C₆³⁵⁺ as a triangle with its edges' midpoints: a two-sided bound from Temple's inequality, with the next level bounded by Sturmians

An electron moves around these fixed nuclei, with positions (x, y, z) in bohr:
  1: charge 6 at (0.208, 0, 0)
  2: charge 6 at (−0.104, 0.18, 0)
  3: charge 6 at (−0.104, −0.18, 0)
  4: charge 6 at (0.052, 0.09, 0)
  5: charge 6 at (−0.104, 0, 0)
  6: charge 6 at (0.052, −0.09, 0)
E is the ground-state energy. In atomic units, without the constant repulsion between the nuclei, H = −∇²/2 + V, where V is the sum over the nuclei of −(charge)/(distance from the nucleus). Write Δ for ∇².
A variational calculation with many Gaussians gives E ≈ −173.73 (computed). It guides the search, but the proof does not rely on it. The task is to bound E from both sides, without a basis set. Proved bounds are rounded outwards at each step, and the window comes from the printed bounds.

Let E₁ be the next level among states that are even in y and z, as the lowest one is. On these states (H − E)(H − E₁) ≥ 0, as no level lies between. For a trial state with mean ⟨H⟩ < E₁ and variance σ² = ⟨H²⟩ − ⟨H⟩², that gives
  ⟨H⟩ − σ²/(E₁ − ⟨H⟩) ≤ E ≤ ⟨H⟩ (Temple's inequality).
E₁ may be replaced by a proved lower bound that is still above ⟨H⟩, but not by a variational estimate, which is too high. So first bound E₁ from below.

Let T = (k² − ∇²)/2. By the Birman–Schwinger principle, H has as many levels below −k²/2 as −kT⁻¹V has eigenvalues above k. For one nucleus of charge Z, that operator's eigenvalues are Z/n, and its eigenfunctions are the Sturmians of shell n, which are hydrogen-like orbitals that all have the exponent k. Keep the shells n ≤ N on each nucleus, and raise its other eigenvalues to Z/(N + 1). In the inner product ⟨f|T|g⟩, that gives
  −kT⁻¹V ≤ C + F,
where the number C is the sum of Z/(N + 1) over the nuclei, and F is the sum of Z(1/n − 1/(N + 1)) times the projection on each shell that is kept. F has finite rank, so its eigenvalues are those of a small matrix of the Sturmians' overlaps. These are polynomials times exponentials, such as (1 + kR) exp(−kR) for two 1s Sturmians a distance R apart. If C plus F's second largest eigenvalue on these states is at most k, then E₁ ≥ −k²/2. Each step tries one more shell on each group of nuclei, up to N = 3, and keeps the best if it gains enough. Here are the smallest such k, rounded up, as shells are added, where N is listed for the groups of nuclei {1, 2, 3} and {4, 5, 6}:
  N | size of the matrix | C | k | F's two largest eigenvalues | −k²/2, rounded down
  1, 1 | 4 | 18.000 | 21.2 | 4.063, 3.160 | −225
  2, 1 | 9 | 15.000 | 19.2 | 5.334, 4.103 | −185 (kept)
  1, 2 | 9 | 15.000 | 19.2 | 6.241, 4.133 | −185
  3, 1 | 19 | 13.500 | 18.2 | 6.595, 4.668 | −166
  2, 2 | 14 | 12.000 | 17.1 | 8.136, 5.089 | −147 (kept)
  3, 2 | 24 | 10.500 | 16.4 | 9.676, 5.809 | −135 (kept)
  2, 3 | 24 | 10.500 | 16.8 | 9.693, 6.223 | −142
  3, 3 | 34 | 9.000 | 16.1 | 11.288, 7.014 | −130 (kept)
At k = 16.1, the condition was verified in interval arithmetic, which proves E₁ ≥ −130.

Terms that are alike share a coefficient, and are written as sums:
  Σ is over all the nuclei
  Σ_A is over nuclei 1, 2 and 3
  Σ_B is over nuclei 4, 5 and 6
  Σ_K is over the pairs (1, 4), (1, 6), (2, 4), (2, 5), (3, 5) and (3, 6), 0.18 apart
  Σ_L is over the pairs (4, 5), (4, 6) and (5, 6), 0.18 apart
  Σ_T is over the triples (1, 4, 6), (2, 4, 5) and (3, 5, 6)
  Σ_U is over the triple (4, 5, 6)
Inside a sum, a, b and d are the electron's distances from the first, second and third nucleus. So |∇a| = 1 and Δa = 2/a, and c = ∇a·∇b is the cosine of the angle between the directions to the two nuclei. Also r² = x² + y² + z².

Now take ψ = P, with P a combination of Slater-like functions, so that Hψ = VP − ΔP/2. The variance is the mean square of Hψ/ψ − ⟨H⟩, the deviation of the local energy. The tables of regions show where that is large, but do not steer the search. Each round scans a fixed list of functions, with exponents and constants sized from the variational calculation, skipping any that are nearly combinations of those in use. Of the candidates that do not raise ⟨H⟩ too far, it keeps the one that gives the least σ². The others shown are sampled afterwards, favouring a low σ² or ⟨H⟩ but leaving out near-ties with the one kept. These rounds are only computed, and the last state is then treated rigorously.

Using the computed E, draw an exponent at random near 0.9√(−2E), and round it. Start with equal orbitals on all the nuclei, P = Σ(exp(−16a)).
Then ⟨H⟩ ≈ −159.5 and σ² ≈ 9700. Temple's correction is about 9700/30 ≈ 320.

Round 1. The variance comes from these regions:
  region | probability | share of σ² | mean deviation there
  within 0.05 of nucleus 1, 2 or 3 | 7% | 52% | 170
  within 0.05 of nucleus 4, 5 or 6 | 10% | 34% | 90
  in between | 80% | 14% | −26
  over 0.2 from every nucleus | 3% | under 0.5% | −18
Some of the candidates have these Laplacians:
  f = Σ_L(exp(−8a − 8b)/(a + b)), Δf = Σ_L((−16/(a(a + b)) − 16/(b(a + b)) + 128(1 + c)/(a + b) − 2/(a(a + b)²) − 2/(b(a + b)²) + 32(1 + c)/(a + b)² + 4(1 + c)/(a + b)³) exp(−8a − 8b)).
  f = Σ_B(a exp(−30a)), Δf = Σ_B((2/a − 120 + 900a) exp(−30a)).
With the coefficients that minimize σ² for each of the 83 candidates, the results include:
  function | its coefficient | ⟨H⟩ | σ²
  Σ_U((a + b + d) exp(−5.4a − 5.4b − 5.4d)) | 51 | −172.13 | 264
  Σ_T(exp(−5.4a − 5.4b − 5.4d)) | 31 | −173.00 | 180
  Σ_L(exp(−8a − 8b)/(a + b)) | 0.48 | −165.75 | 7450
  Σ_B(a exp(−30a)) | 14 | −163.48 | 5930
Keep Σ_T(exp(−5.4a − 5.4b − 5.4d)). Rounded, P = Σ(exp(−16a)) + 30 Σ_T(exp(−5.4a − 5.4b − 5.4d)).
Then ⟨H⟩ ≈ −173.0 and σ² ≈ 180. Temple's correction is about 180/43 ≈ 4.2.

Round 2. The variance comes from these regions:
  region | probability | share of σ² | mean deviation there
  within 0.05 of nucleus 1, 2 or 3 | 3% | 15% | 28
  within 0.05 of nucleus 4, 5 or 6 | 9% | 5% | −7
  in between | 85% | 79% | within ±0.5
  over 0.2 from every nucleus | 3% | 1% | −3
Some of the candidates have these Laplacians:
  f = Σ_L(exp(−8a − 8b)), Δf = Σ_L((−16/a − 16/b + 128 + 128c) exp(−8a − 8b)).
  f = Σ_K((b² − a²) exp(−30b)), Δf = Σ_K((60a²/b − 180b − 900a² + 120ac + 900b²) exp(−30b)).
  f = Σ_A(a² exp(−40a)), Δf = Σ_A((6 − 240a + 1600a²) exp(−40a)).
With the coefficients that minimize σ² for each of the 82 candidates, the results include:
  function | its coefficient | ⟨H⟩ | σ²
  Σ_U((a + b + d) exp(−5.4a − 5.4b − 5.4d)) | 37 | −173.30 | 77.3
  Σ_L(exp(−8a − 8b)) | 7.7 | −173.48 | 81.7
  Σ_K((b² − a²) exp(−30b)) | −5.9 | −173.07 | 173
  Σ_A(a² exp(−40a)) | no gain (meaning under about 1%)
Keep Σ_U((a + b + d) exp(−5.4a − 5.4b − 5.4d)). Rounded, P = Σ(exp(−16a)) + 10 Σ_T(exp(−5.4a − 5.4b − 5.4d)) + 40 Σ_U((a + b + d) exp(−5.4a − 5.4b − 5.4d)).
Then ⟨H⟩ ≈ −173.3 and σ² ≈ 79. Temple's correction is about 79/43 ≈ 1.8.

Round 3. The variance comes from these regions:
  region | probability | share of σ² | mean deviation there
  within 0.05 of nucleus 1, 2 or 3 | 2% | 11% | 12
  within 0.05 of nucleus 4, 5 or 6 | 8% | 23% | −13
  in between | 85% | 55% | within ±0.5
  over 0.2 from every nucleus | 5% | 11% | 14
Some of the candidates have these Laplacians:
  f = Σ_A(exp(−16a)/(0.1 + a)), Δf = Σ_A((−32/(a(0.1 + a)) + 256/(0.1 + a) − 2/(a(0.1 + a)²) + 32/(0.1 + a)² + 2/(0.1 + a)³) exp(−16a)).
  f = Σ_B(exp(−16a)/(0.1 + a)), Δf = Σ_B((−32/(a(0.1 + a)) + 256/(0.1 + a) − 2/(a(0.1 + a)²) + 32/(0.1 + a)² + 2/(0.1 + a)³) exp(−16a)).
  f = Σ_A(a exp(−30a)), Δf = Σ_A((2/a − 120 + 900a) exp(−30a)).
With the coefficients that minimize σ² for each of the 81 candidates, the results include:
  function | its coefficient | ⟨H⟩ | σ²
  Σ_A(exp(−16a)/(0.1 + a)) | −0.027 | −173.33 | 60.6
  Σ_B(exp(−16a)/(0.1 + a)) | 0.043 | −173.40 | 60.6
  Σ_L(exp(−8a − 8b)) | 3.9 | −173.66 | 17.6
  Σ_A(a exp(−30a)) | 2.0 | −173.27 | 75.8
  Σ_U(exp(−5.4a − 5.4b − 5.4d)) | 10 | −173.64 | 22.7
Keep Σ_L(exp(−8a − 8b)). Rounded, P = Σ(exp(−16a)) + 10 Σ_T(exp(−5.4a − 5.4b − 5.4d)) + 35 Σ_U((a + b + d) exp(−5.4a − 5.4b − 5.4d)) + 4 Σ_L(exp(−8a − 8b)).
Then ⟨H⟩ ≈ −173.66 and σ² ≈ 18. Temple's correction is about 18/44 ≈ 0.41.

Round 4. The variance comes from these regions:
  region | probability | share of σ² | mean deviation there
  within 0.05 of nucleus 1, 2 or 3 | 2% | 5% | −4
  within 0.05 of nucleus 4, 5 or 6 | 9% | 15% | within ±0.5
  in between | 85% | 55% | −0.4
  over 0.2 from every nucleus | 4% | 25% | 10
Some of the candidates have these Laplacians:
  f = Σ_A(a exp(−16a)), Δf = Σ_A((2/a − 64 + 256a) exp(−16a)).
  f = Σ_B(a³ exp(−16a)), Δf = Σ_B((12a − 128a² + 256a³) exp(−16a)).
  f = Σ_L(exp(−15a − 15b)), Δf = Σ_L((−30/a − 30/b + 450 + 450c) exp(−15a − 15b)).
  f = Σ_K(exp(−20a − 20b)), Δf = Σ_K((−40/a − 40/b + 800 + 800c) exp(−20a − 20b)).
  f = Σ_B(exp(−30a)), Δf = Σ_B((900 − 60/a) exp(−30a)).
With the coefficients that minimize σ² for each of the 80 candidates, the results include:
  function | its coefficient | ⟨H⟩ | σ²
  Σ_T(abd exp(−5.4a − 5.4b − 5.4d)) | −150 | −173.698 | 11.4
  Σ_A(a exp(−16a)) | no gain
  Σ_B(a³ exp(−16a)) | −110 | −173.701 | 11.0
  Σ_L(exp(−15a − 15b)) | −6.0 | −173.699 | 10.4
  Σ_K(exp(−20a − 20b)) | −2.1 | −173.663 | 15.8
  Σ_B(exp(−30a)) | −0.086 | −173.662 | 16.8
Keep Σ_L(exp(−15a − 15b)). Rounded, P = Σ(exp(−16a)) + 9 Σ_T(exp(−5.4a − 5.4b − 5.4d)) + 18 Σ_U((a + b + d) exp(−5.4a − 5.4b − 5.4d)) + 7 Σ_L(exp(−8a − 8b)) − 6 Σ_L(exp(−15a − 15b)).
Then ⟨H⟩ ≈ −173.70 and σ² ≈ 10. Temple's correction is about 10/44 ≈ 0.23.

Round 5. The variance comes from these regions:
  region | probability | share of σ² | mean deviation there
  within 0.05 of nucleus 1, 2 or 3 | 2% | 15% | −3
  within 0.05 of nucleus 4, 5 or 6 | 9% | 4% | 0.4
  in between | 85% | 68% | −0.2
  over 0.2 from every nucleus | 4% | 13% | 5
Some of the candidates have these Laplacians:
  f = Σ_L(exp(−20a − 20b)), Δf = Σ_L((−40/a − 40/b + 800 + 800c) exp(−20a − 20b)).
  f = Σ_L((a² − b²) exp(−30a) + (b² − a²) exp(−30b)), Δf = Σ_L((−180a + 60b²/a + 900a² − 900b² + 120bc) exp(−30a) + (60a²/b − 180b − 900a² + 120ac + 900b²) exp(−30b)).
  f = Σ_K(a² exp(−16b)), Δf = Σ_K((6 − 32a²/b + 256a² − 64ac) exp(−16b)).
  f = Σ_L(ab exp(−15a − 15b)), Δf = Σ_L((2a/b + 2b/a − 30a(2 + c) − 30b(2 + c) + 2c + 450ab(1 + c)) exp(−15a − 15b)).
  f = Σ_K(ab exp(−15a − 15b)), Δf = Σ_K((2a/b + 2b/a − 30a(2 + c) − 30b(2 + c) + 2c + 450ab(1 + c)) exp(−15a − 15b)).
  f = Σ_K(exp(−8a − 8b)), Δf = Σ_K((−16/a − 16/b + 128 + 128c) exp(−8a − 8b)).
With the coefficients that minimize σ² for each of the 78 candidates, the results include:
  function | its coefficient | ⟨H⟩ | σ²
  Σ_L(exp(−20a − 20b)) | 25 | −173.712 | 7.54
  Σ_L((a² − b²) exp(−30a) + (b² − a²) exp(−30b)) | no gain
  Σ_K(a² exp(−16b)) | 1.3 | −173.700 | 10.2
  Σ_L(ab exp(−15a − 15b)) | −38 | −173.700 | 10.3
  Σ_K(ab exp(−15a − 15b)) | 110 | −173.708 | 8.11
  Σ_K(exp(−8a − 8b)) | 4.6 | −173.711 | 5.85
Keep Σ_K(exp(−8a − 8b)). Rounded, P = Σ(exp(−16a)) + 4 Σ_T(exp(−5.4a − 5.4b − 5.4d)) + 26 Σ_U((a + b + d) exp(−5.4a − 5.4b − 5.4d)) + 15 Σ_L(exp(−8a − 8b)) − 10.9 Σ_L(exp(−15a − 15b)) + 4.55 Σ_K(exp(−8a − 8b)).
Then ⟨H⟩ ≈ −173.71 and σ² ≈ 6.0. Temple's correction is about 6.0/44 ≈ 0.14.
One more round still finds a gain, but only five rounds were planned, so stop here.

For the last state kept, integration with interval arithmetic on boxes, with separate bounds at the nuclei and far away, gives −173.722 ≤ ⟨H⟩ ≤ −173.698 and σ² ≤ 6.08. Temple's correction is at most 6.08/43.6 ≤ 0.140, which proves −173.862 ≤ E ≤ −173.698, a window of 0.16.